Alignment of alumane in 5000 GW/cm²

Treat alumane (SMILES [AlH3]) as a rigid symmetric top with B = 134.1 GHz. A nonresonant laser of 5000 GW/cm², polarized linearly, acts on its polarizability anisotropy of −1.1 Å³ (B3LYP/def2-TZVPPD). The coupling is 0.3163 GHz per Å³·GW/cm². In units of B, rounded, with constants dropped and nuclear spin ignored,

H = J² + 13 cos²θ,

where θ is the angle between axis and field. The angular momentum J has projection M = 0 on the field and K = 1 on the axis. Bound the lowest energy E in this sector, and its ⟨cos²θ⟩. All claims are about this model, not about experiment.

Bounds, including derived ones and the tabulated min U and max U, are rounded outwards (lower ones down, upper ones up). Slacks come from the printed numbers.

Put c = cos θ and write the state's θ dependence as (1 − c²)^(1/2)f(c). Then H takes f to −(1 − c²)f″ + 4cf′ + (2 + 13c²)f. Dropping the derivatives gives E ≥ 2.00, from c = 0. The field-free state f = 1 has ⟨c⟩ = 0 and ⟨c²⟩ = 0.2, so E ≤ 4.6000.

For f = exp(∫W dc) the local energy is

U = 2 + 13c² + 4cW − (1 − c²)(W′ + W²),

and Barta's inequalities put E between its least and greatest values on [−1, 1]. The least is concave in W, so finding a good polynomial W is a convex problem.

W = −2c gives U = 4 − c² + 4c⁴, with minima 3.938 at c = ±0.35.

W = −2.0267c − 0.47c³ gives U ≈ 4.0267 + 0.16899c² − 1.08759c⁴ + 1.6842c⁶ + 0.2209c⁸, with minima 4.0267 at c = 0 and 4.0268 at c = ±0.55.

W = −2.03643c − 0.4343c³ − 0.194c⁵ gives U ≈ 4.03643 − 0.026297c² + 0.308104c⁴ − 0.955908c⁶ + 0.810243c⁸ + 0.130872c¹⁰ + 0.037636c¹², with minima 4.03576 at c = ±0.24 and 4.03581 at c = ±0.68.

In the table, Ritz's upper bound uses a polynomial f of one degree more than W. Degree 25 gives E ≤ 4.03714104, which is 0.563 below the field-free state's energy. Slack is the distance from min U up to that bound, relative to 0.563. The moments are those of the dual optimum, an uncertified distribution on the lowest points of U.

degree of W | min U | slack | max U | Ritz | ⟨c²⟩ | time
1 | 3.937 | 18% | 7.0 | 4.049 | 0.117 | 40 ms
3 | 4.026 | 2.0% | 5.02 | 4.037206 | 0.124 | 70 ms
5 | 4.0357 | 0.26% | 4.35 | 4.03714117 | 0.125 | 100 ms
7 | 4.03694 | 0.036% | 4.122 | 4.03714104 | 0.126 | 100 ms
9 | 4.037112 | 0.0052% | 4.059 | 4.03714104 | 0.126 | 200 ms
11 | 4.0371368 | 0.00075% | 4.0421 | 4.03714104 | 0.126 | 400 ms

The state of degree 25 has ⟨c²⟩ = 0.126. Altogether 4.0371368 ≤ E ≤ 4.03714104, or about 541.4 GHz for alumane. Ritz's bound is at least as close as Barta's in every row.

E is concave in the coupling x = −13 of cos²θ, with slope −⟨cos²θ⟩. Lower bounds on either side (each from its own W), with the Ritz bound at x (rounded up), therefore enclose the slope. W of degree 1 gives E ≥ 4.98 at x = −23 and E ≥ 2.54 at −3, so (4.98 − 4.04)/10 ≤ ⟨cos²θ⟩ ≤ (4.04 − 2.54)/10, or 0.094 ≤ ⟨cos²θ⟩ ≤ 0.150. W of degree 3 gives E ≥ 4.385 at x = −16 and E ≥ 3.637 at −10, so (4.385 − 4.038)/3 ≤ ⟨cos²θ⟩ ≤ (4.038 − 3.637)/3, or 0.115 ≤ ⟨cos²θ⟩ ≤ 0.134. W of degree 11 gives E ≥ 4.04968 at x = −13.1 and E ≥ 4.024559 at −12.9, so (4.04968 − 4.037142)/0.1 ≤ ⟨cos²θ⟩ ≤ (4.037142 − 4.024559)/0.1, or 0.12538 ≤ ⟨cos²θ⟩ ≤ 0.12583.

Gaps and ratios use the printed bounds unless stated. Intermediate decimals and uncertified values are each rounded from full precision. The final lower bound is the table's at degree 11.